Bounds on the magnetization curve of the spin-1 Heisenberg antiferromagnet on a bond-depleted face-centred cubic lattice, J = (1/2, 1, 1/2, 3/4)

Spins 1 sit on an infinite face-centred cubic lattice with 1/12 of its bonds removed. Its 3D cell has two sites (A, B), and B(−1,0,0) is B shifted by (−1,0,0) cells. Each cell's eleven bonds form four symmetry classes:
class 1, J₁ = 1/2: A–B, A–B(−1,0,0), A–B(0,1,0), A–B(0,0,1), A–B(−1,1,0), A–B(−1,0,1), A–B(0,1,1), A–B(−1,1,1) (making a connected net)
class 2, J₂ = 1: B–B(1,0,0) (making chains)
class 3, J₃ = 1/2: A–A(1,0,0) (making chains)
class 4, J₄ = 3/4: A–A(0,1,0) (making chains)
H = Σ J Sᵢ·Sⱼ − h Σ Sᶻᵢ counts each bond once, with ħ = 1. Bound the ground-state energy per site e at every h ≥ 0, and the field h* at which all spins become polarized.

Decimal bounds and ranges are rounded outwards (lower ends down, upper ends up). Gaps come from the rounded bounds.

Let c₁, c₂, c₃, c₄ be the mean of ⟨S·S⟩ over each class, and m that of ⟨Sᶻ⟩, which by site letter is m = (1/2)m(A) + (1/2)m(B). Then e = 2c₁ + (1/2)c₂ + (1/4)c₃ + (3/8)c₄ − hm. A piece with total spin T has Tᶻ ≤ T, so any rising line under its levels, plotted against T, is an operator inequality in Tᶻ. Averaged over the piece's symmetry copies, it holds for these means in any state. S₁, S₂, … are a piece's spins as listed, and a sum of spins shares its letter with its quantum number.

The bond A–B has levels −2, −1, 1 at T = 0, 1, 2, so c₁ ≥ max[−2, m(A) + m(B) − 2, 2m(A) + 2m(B) − 3].
The bond B–B(1,0,0) likewise gives c₂ ≥ max[−2, 2m(B) − 2, 4m(B) − 3].
The bond A–A(1,0,0) likewise gives c₃ ≥ max[−2, 2m(A) − 2, 4m(A) − 3].
The bond A–A(0,1,0) likewise gives c₄ ≥ max[−2, 2m(A) − 2, 4m(A) − 3].
(a) On the tetrahedron {A, B, A(0,−1,0), B(−1,0,0)}, T = S₁+S₂+S₃+S₄ gives S₁·S₂ + S₁·S₃ + S₁·S₄ + S₂·S₃ + S₂·S₄ + S₃·S₄ = (1/2)T(T+1) − 4. Its lowest level for each T is −4, −3, −1, 2, 6 at T = 0, 1, 2, 3, 4, and Tᶻ averages to 2m(A) + 2m(B). So
  4c₁ + c₂ + c₄ ≥ max[−4, 2m(A) + 2m(B) − 4, 4m(A) + 4m(B) − 5, 6m(A) + 6m(B) − 7, 8m(A) + 8m(B) − 10].
(b) On the triangle {A, B, A(1,0,0)}, T = S₁+S₂+S₃ gives S₁·S₂ + S₁·S₃ + S₂·S₃ = (1/2)T(T+1) − 3. Its lowest level for each T is −3, −2, 0, 3 at T = 0, 1, 2, 3, and Tᶻ averages to 2m(A) + m(B). So
  2c₁ + c₃ ≥ max[−3, 2m(A) + m(B) − 3, 4m(A) + 2m(B) − 4, 6m(A) + 3m(B) − 6].

Minimizing e under these, with c₁ ≤ 1, c₂ ≤ 1, c₃ ≤ 1, c₄ ≤ 1, |m(A)| ≤ 1 and |m(B)| ≤ 1, gives a broken line:
h | optimal c₁, c₂, c₃, c₄ | optimal m(A), m(B) | e ≥
0 to 5/2 | −3/4, −2, −3/2, 1 | 0, 0 | −5/2
5/2 to 4 | −3/4, −1, −1, 1 | 0, 1/2 | −15/8 − (1/4)h
4 to 5 | −1/2, −1, −1, 1 | 1/4, 1/2 | −11/8 − (3/8)h
5 to 13/2 | −3/4, 1, −1/2, 1 | 0, 1 | −3/4 − (1/2)h
13/2 to 9 | 0, 1, 0, 1 | 1/2, 1 | 7/8 − (3/4)h
above 9 | 1, 1, 1, 1 | 1, 1 | 25/8 − h
As e is concave in h, and its slope is at least −1, only the corners need proof, each by a positive combination of the inequalities. For example:
  h = 0: e = (1/8)c₂ + (3/8)(4c₁ + c₂ + c₄) + (1/4)(2c₁ + c₃) ≥ −1/4 − 3/2 − 3/4 = −5/2
  h = 5: e = (1/8)(c₂ − 4m(B)) + (3/8)(4c₁ + c₂ + c₄ − 4m(A) − 4m(B)) + (1/4)(2c₁ + c₃ − 4m(A) − 2m(B)) ≥ −3/8 − 15/8 − 1 = −13/4
  h = 9: e = (1/4)(−m(B)) + (1/8)(c₂ − 4m(B)) + (3/8)(4c₁ + c₂ + c₄ − 8m(A) − 8m(B)) + (1/4)(2c₁ + c₃ − 6m(A) − 3m(B)) ≥ −1/4 − 3/8 − 15/4 − 3/2 = −47/8

Trial states give upper bounds. In the cone state the spins have azimuth 0° at A, 0° at B, advancing by 180°, 180° and 0° per cell along the axes, and one polar angle θ. So e ≤ −(9/8) sin²θ + (25/8) cos²θ − h cos θ, which is least at cos θ = (2/17)h, up to 1.
State 1 has all spins up: c₁ = 1, c₂ = 1, c₃ = 1, c₄ = 1 and m = 1, so e ≤ 25/8 − h.

The pieces are added one at a time below. Gaps are relative to 1.125, the size of the trial energy at h = 0. The last column is what the inequalities allow once e is at most the trial energy, before that is rounded.
h | e ≥ from bonds | with (a) | with (b) | e ≤ | gap | m over its saturated value
0 | −6.250 | −2.625 | −2.500 | −1.125 (cone) | 122% | ≤ 0.43
2 | −6.250 | −2.625 | −2.500 | −1.360 (cone) | 101% | ≤ 0.59
4 | −6.250 | −3.125 | −2.875 | −2.066 (cone) | 72% | ≤ 0.77
6 | −6.250 | −4.125 | −3.750 | −3.242 (cone) | 45% | 0.21 to 0.88
8 | −7.125 | −5.375 | −5.125 | −4.889 (cone) | 21% | 0.59 to 0.99

Above h = 9 the lower bound equals the polarized state's energy, so h* ≤ 9. The cone is lower than that state up to h = 17/2. Small tilts εu, with u = 1, 0 on A, B and reversed with each step along the first or second axis, do better. As Σ(uᵢ − uⱼ)² is 8, 0, 4 and 4 by class, they change a cell's energy by ε²/2 times hΣSᵢuᵢ² − ΣJSᵢSⱼ(uᵢ − uⱼ)² = h − 9, which is negative for h < 9. So h* = 9 exactly.